Bounding H² instead of H: the Majorana–Hubbard model on a graph of six sites and six bonds

The γᵢ are Hermitian, with γᵢγⱼ + γⱼγᵢ = 2δᵢⱼ, and act on 8 states, of both fermion parities. A string is a Hermitian product such as iγ₁γ₂, and squares to 1. Enclose the lowest eigenvalue E₀ of
  (a) H = iγ₁γ₂ + iγ₂γ₃ + iγ₃γ₄ + iγ₃γ₅ + iγ₄γ₆ + iγ₅γ₆ − γ₃γ₄γ₅γ₆
  (b) H = 3iγ₁γ₂ + 3iγ₂γ₃ + 3iγ₃γ₄ + 3iγ₃γ₅ + 3iγ₄γ₆ + 3iγ₅γ₆ + 2γ₃γ₄γ₅γ₆

Bounds are rounded outwards (lower ones down, upper ones up). Percentages come from the rounded numbers as printed.

(a) A sum Σ aP of mutually anticommuting strings squares to Σ a², so it is at least −√(Σ a²). Splitting the terms into such groups,
  iγ₂γ₃ + iγ₃γ₄ + iγ₃γ₅ ≥ −√(1 + 1 + 1) = −√3
  iγ₄γ₆ + iγ₅γ₆ ≥ −√(1 + 1) = −√2
  iγ₁γ₂ − γ₃γ₄γ₅γ₆ ≥ −2 (term by term)
and E₀ ≥ −2 − √2 − √3 ≥ −5.1463.

In H², only commuting pairs leave cross terms:
  2(iγ₁γ₂)(iγ₃γ₄) = −2γ₁γ₂γ₃γ₄
  2(iγ₁γ₂)(iγ₃γ₅) = −2γ₁γ₂γ₃γ₅
  2(iγ₁γ₂)(iγ₄γ₆) = −2γ₁γ₂γ₄γ₆
  2(iγ₁γ₂)(iγ₅γ₆) = −2γ₁γ₂γ₅γ₆
  2(iγ₁γ₂)(−γ₃γ₄γ₅γ₆) = −2iγ₁γ₂γ₃γ₄γ₅γ₆
  2(iγ₂γ₃)(iγ₄γ₆) = −2γ₂γ₃γ₄γ₆
  2(iγ₂γ₃)(iγ₅γ₆) = −2γ₂γ₃γ₅γ₆
  2(iγ₃γ₄)(iγ₅γ₆) = −2γ₃γ₄γ₅γ₆
  2(iγ₃γ₄)(−γ₃γ₄γ₅γ₆) = 2iγ₅γ₆
  2(iγ₃γ₅)(iγ₄γ₆) = 2γ₃γ₄γ₅γ₆
  2(iγ₃γ₅)(−γ₃γ₄γ₅γ₆) = −2iγ₄γ₆
  2(iγ₄γ₆)(−γ₃γ₄γ₅γ₆) = −2iγ₃γ₅
  2(iγ₅γ₆)(−γ₃γ₄γ₅γ₆) = 2iγ₃γ₄
So H² = 7 − 2γ₁γ₂γ₃γ₄ − 2γ₁γ₂γ₃γ₅ − 2γ₁γ₂γ₄γ₆ − 2γ₁γ₂γ₅γ₆ − 2iγ₁γ₂γ₃γ₄γ₅γ₆ − 2γ₂γ₃γ₄γ₆ − 2γ₂γ₃γ₅γ₆ + 2iγ₅γ₆ − 2iγ₄γ₆ − 2iγ₃γ₅ + 2iγ₃γ₄. Shifting H cancels iγ₅γ₆ and iγ₃γ₄: (H − 1)² = 8 − 2γ₁γ₂γ₃γ₄ − 2γ₁γ₂γ₃γ₅ − 2γ₁γ₂γ₄γ₆ − 2γ₁γ₂γ₅γ₆ − 2iγ₁γ₂γ₃γ₄γ₅γ₆ − 2iγ₁γ₂ − 2γ₂γ₃γ₄γ₆ − 2γ₂γ₃γ₅γ₆ − 2iγ₂γ₃ + 2γ₃γ₄γ₅γ₆ − 4iγ₄γ₆ − 4iγ₃γ₅.

Grouping again,
  −2iγ₂γ₃ − 2γ₁γ₂γ₄γ₆ ≤ √(4 + 4) = 2√2
  −2γ₁γ₂γ₃γ₄ − 4iγ₃γ₅ − 2γ₂γ₃γ₄γ₆ ≤ √(4 + 16 + 4) = 2√6
  −4iγ₄γ₆ − 2γ₁γ₂γ₅γ₆ − 2γ₂γ₃γ₅γ₆ ≤ √(16 + 4 + 4) = 2√6
  −2iγ₁γ₂ − 2γ₁γ₂γ₃γ₅ + 2γ₃γ₄γ₅γ₆ − 2iγ₁γ₂γ₃γ₄γ₅γ₆ ≤ 8 (term by term)
Thus (H − 1)² ≤ 16 + 2√2 + 4√6 and E₀ ≥ −4.3504.

For an upper bound, start from the state with iγ₁γ₂ = iγ₃γ₅ = iγ₄γ₆ = −1. With c = cos θ and s = sin θ, U = exp(iθG/2) has U†PU = cP + i·sPG if P anticommutes with G. Apply U for
  G = iγ₁γ₃, c₁ = 24/25, s₁ = −7/25
Only products of the fixed strings have nonzero means in the starting state, so ⟨iγ₁γ₂⟩ = ⟨iγ₃γ₅⟩ = −c₁ = −24/25, ⟨iγ₂γ₃⟩ = s₁ = −7/25, ⟨iγ₃γ₄⟩ = ⟨iγ₅γ₆⟩ = 0, ⟨iγ₄γ₆⟩ = −1, ⟨γ₃γ₄γ₅γ₆⟩ = c₁ = 24/25. This gives ⟨H⟩ = −24/25 − 7/25 − 24/25 − 1 − 24/25 = −4.16.

Hence −4.3504 ≤ E₀ ≤ −4.16, a gap of 4.6% of the trial energy's depth below the spectrum's mean (at 0). Numerically (uncertified) E₀ ≈ −4.1815, so the lower bound has 89% of the slack.

(b) Grouping the terms,
  3iγ₂γ₃ + 3iγ₃γ₄ + 3iγ₃γ₅ ≥ −√(9 + 9 + 9) = −3√3
  3iγ₄γ₆ + 3iγ₅γ₆ ≥ −√(9 + 9) = −3√2
  3iγ₁γ₂ + 2γ₃γ₄γ₅γ₆ ≥ −5 (term by term)
and E₀ ≥ −5 − 3√2 − 3√3 ≥ −14.4388.

The cross terms are
  2(3iγ₁γ₂)(3iγ₃γ₄) = −18γ₁γ₂γ₃γ₄
  2(3iγ₁γ₂)(3iγ₃γ₅) = −18γ₁γ₂γ₃γ₅
  2(3iγ₁γ₂)(3iγ₄γ₆) = −18γ₁γ₂γ₄γ₆
  2(3iγ₁γ₂)(3iγ₅γ₆) = −18γ₁γ₂γ₅γ₆
  2(3iγ₁γ₂)(2γ₃γ₄γ₅γ₆) = 12iγ₁γ₂γ₃γ₄γ₅γ₆
  2(3iγ₂γ₃)(3iγ₄γ₆) = −18γ₂γ₃γ₄γ₆
  2(3iγ₂γ₃)(3iγ₅γ₆) = −18γ₂γ₃γ₅γ₆
  2(3iγ₃γ₄)(3iγ₅γ₆) = −18γ₃γ₄γ₅γ₆
  2(3iγ₃γ₄)(2γ₃γ₄γ₅γ₆) = −12iγ₅γ₆
  2(3iγ₃γ₅)(3iγ₄γ₆) = 18γ₃γ₄γ₅γ₆
  2(3iγ₃γ₅)(2γ₃γ₄γ₅γ₆) = 12iγ₄γ₆
  2(3iγ₄γ₆)(2γ₃γ₄γ₅γ₆) = 12iγ₃γ₅
  2(3iγ₅γ₆)(2γ₃γ₄γ₅γ₆) = −12iγ₃γ₄
So H² = 58 − 18γ₁γ₂γ₃γ₄ − 18γ₁γ₂γ₃γ₅ − 18γ₁γ₂γ₄γ₆ − 18γ₁γ₂γ₅γ₆ + 12iγ₁γ₂γ₃γ₄γ₅γ₆ − 18γ₂γ₃γ₄γ₆ − 18γ₂γ₃γ₅γ₆ − 12iγ₅γ₆ + 12iγ₄γ₆ + 12iγ₃γ₅ − 12iγ₃γ₄. Shifting H cancels iγ₄γ₆ and iγ₃γ₅: (H − 2)² = 62 − 18γ₁γ₂γ₃γ₄ − 18γ₁γ₂γ₃γ₅ − 18γ₁γ₂γ₄γ₆ − 18γ₁γ₂γ₅γ₆ + 12iγ₁γ₂γ₃γ₄γ₅γ₆ − 12iγ₁γ₂ − 18γ₂γ₃γ₄γ₆ − 18γ₂γ₃γ₅γ₆ − 12iγ₂γ₃ − 8γ₃γ₄γ₅γ₆ − 24iγ₅γ₆ − 24iγ₃γ₄.

Grouping again,
  −12iγ₂γ₃ − 18γ₁γ₂γ₅γ₆ ≤ √(144 + 324) = 6√13
  −24iγ₃γ₄ − 18γ₁γ₂γ₃γ₅ − 18γ₂γ₃γ₅γ₆ ≤ √(576 + 324 + 324) = 6√34
  −18γ₁γ₂γ₄γ₆ − 18γ₂γ₃γ₄γ₆ − 24iγ₅γ₆ ≤ √(324 + 324 + 576) = 6√34
  −12iγ₁γ₂ − 18γ₁γ₂γ₃γ₄ − 8γ₃γ₄γ₅γ₆ + 12iγ₁γ₂γ₃γ₄γ₅γ₆ ≤ 50 (term by term)
Thus (H − 2)² ≤ 112 + 6√13 + 12√34 and E₀ ≥ −12.2691.

For an upper bound, start from the state with iγ₁γ₂ = iγ₃γ₄ = iγ₅γ₆ = −1. Apply U for
  G = iγ₂γ₄, c₁ = 12/13, s₁ = 5/13
Then ⟨iγ₁γ₂⟩ = ⟨iγ₃γ₄⟩ = ⟨γ₃γ₄γ₅γ₆⟩ = −c₁ = −12/13, ⟨iγ₂γ₃⟩ = −s₁ = −5/13, ⟨iγ₃γ₅⟩ = ⟨iγ₄γ₆⟩ = 0, ⟨iγ₅γ₆⟩ = −1. This gives ⟨H⟩ = 3·(−12/13) + 3·(−5/13) + 3·(−12/13) + 3·(−1) + 2·(−12/13) = −150/13 ≤ −11.5384.

Hence −12.2691 ≤ E₀ ≤ −11.5384, a gap of 6.3% of the trial energy's depth below the spectrum's mean (at 0). Numerically E₀ ≈ −11.6266, so the lower bound has 88% of the slack.